Ground state of a quantum tree with three Dirichlet ends

The wires are BC, BD, CE, GH of length 1; AB, CF, DG, BO, DO, GO of length 2. On each, the Hamiltonian is −d²/dx². At an end marked O, ψ = 0. At the vertices A to H, ψ is continuous and its outgoing slopes add up to zero. Bound the lowest level λ₁.

Bounds are rounded outwards (lower ones down, upper ones up), and the tabulated energies are rounded up. Gaps come from the printed bounds.

The total length is 16, and cutting AB, BC, CE, CF or GH would isolate a part from O, so rearrangement onto an interval with one free end gives λ₁ ≥ π²/1024 ≥ 0.00963.

The torsion function w solves −w″ = 1. Its vertex values, named after the vertices, obey Σ(own − neighbour's)/ℓ = Σℓ/2, summed over a vertex's wires, of lengths ℓ:

A − B = 2
−A + 6B − 2C − 2D = 6
−2B + 5C − 2E − F = 4
−2B + 4D − G = 5
−2C + 2E = 1
−C + F = 2
−D + 4G − 2H = 5
−2G + 2H = 1

So (A, B, C, D, E, F, G, H) = (326, 274, 365, 216, 378, 417, 186, 199)/26.

wire | ℓ | w, with x from the first end | maximum | ∫w | ∫w²
AB | 2 | 163/13 − x²/2 | 163/13 at A | 926/39 | 282.59
BC | 1 | 137/13 + 4x − x²/2 | 365/26 at C | 12.372 | 154.08
BD | 1 | 137/13 − 45x/26 − x²/2 | 137/13 at B | 9.506 | 90.79
CE | 1 | 365/26 + x − x²/2 | 189/13 at E | 14.372 | 206.57
CF | 2 | 365/26 + 2x − x²/2 | 417/26 at F | 1199/39 | 473.30
DG | 2 | 108/13 + 11x/26 − x²/2 | 8.397 at x = 11/26 | 629/39 | 130.33
GH | 1 | 93/13 + x − x²/2 | 199/26 at H | 292/39 | 56.08
BO | 2 | 137/13 − 111x/26 − x²/2 | 137/13 at B | 437/39 | 81.33
DO | 2 | 108/13 − 41x/13 − x²/2 | 108/13 at D | 350/39 | 51.82
GO | 2 | 93/13 − 67x/26 − x²/2 | 93/13 at G | 305/39 | 39.15

For a positive function, the least value of −w″/w is a lower bound (Barta), so λ₁ ≥ 1/max w ≥ 0.06235. As a trial state, w gives λ₁ ≤ ∫w/∫w² ≈ 142.353/1566.04, at most 0.09090.

A bound on λ₂ comes from the trace of the Green function. Between vertices it is the inverse R of the conductance matrix, and 13R has the lower triangle

A: 40
B: 14 14
C: 14 14 27
D: 8 8 8 12
E: 14 14 27 8 40
F: 14 14 27 8 27 53
G: 4 4 4 6 4 4 16
H: 4 4 4 6 4 4 16 29

Setting ψ = 0 at all vertices lowers no level, and reduces Σ1/λₙ by T = Σℓ(Rᵤᵤ + Rᵤᵥ + Rᵥᵥ)/3 = (136 + 55 + 34 + 94 + 214 + 68 + 61 + 28 + 24 + 32)/39 = 746/39. It leaves the lowest levels π²/4 and π²/4. So 1/λ₁ ≤ T + 4/π², or λ₁ ≥ 0.05119, and 1/λ₂ ≤ T + 8/π² − 1/0.09090, or λ₂ ≥ 0.111.

With more digits, the energy of w is 142.3526/1566.036 ≈ 0.09090, and its variance is 16/1566.036 − 0.09090² ≈ 0.0019541. Temple's bound is 0.09090 − 0.0019541/(0.111 − 0.09090), which leaves nothing. Each further step solves −v″ = w and replaces w by v. The table gives its energy and variance, and Temple's bound both with λ₂ ≥ 0.111 and with λ₂ ≥ 0.277, which an exact count of levels proves.

step | upper | variance | lower, with 0.111 | with 0.277 | smaller gap/upper | time so far
1 | 0.09090 | 0.0019541 | no bound | 0.08039 | 12% | <1 ms
2 | 0.08683 | 7.87×10⁻⁵ | 0.08357 | 0.08641 | 0.48% | 1 ms
3 | 0.0864632 | 7.48×10⁻⁶ | 0.086158 | 0.086423 | 0.046% | 3 ms
4 | 0.08642786 | 7.22×10⁻⁷ | 0.0863984 | 0.0864240 | 0.0045% | 4 ms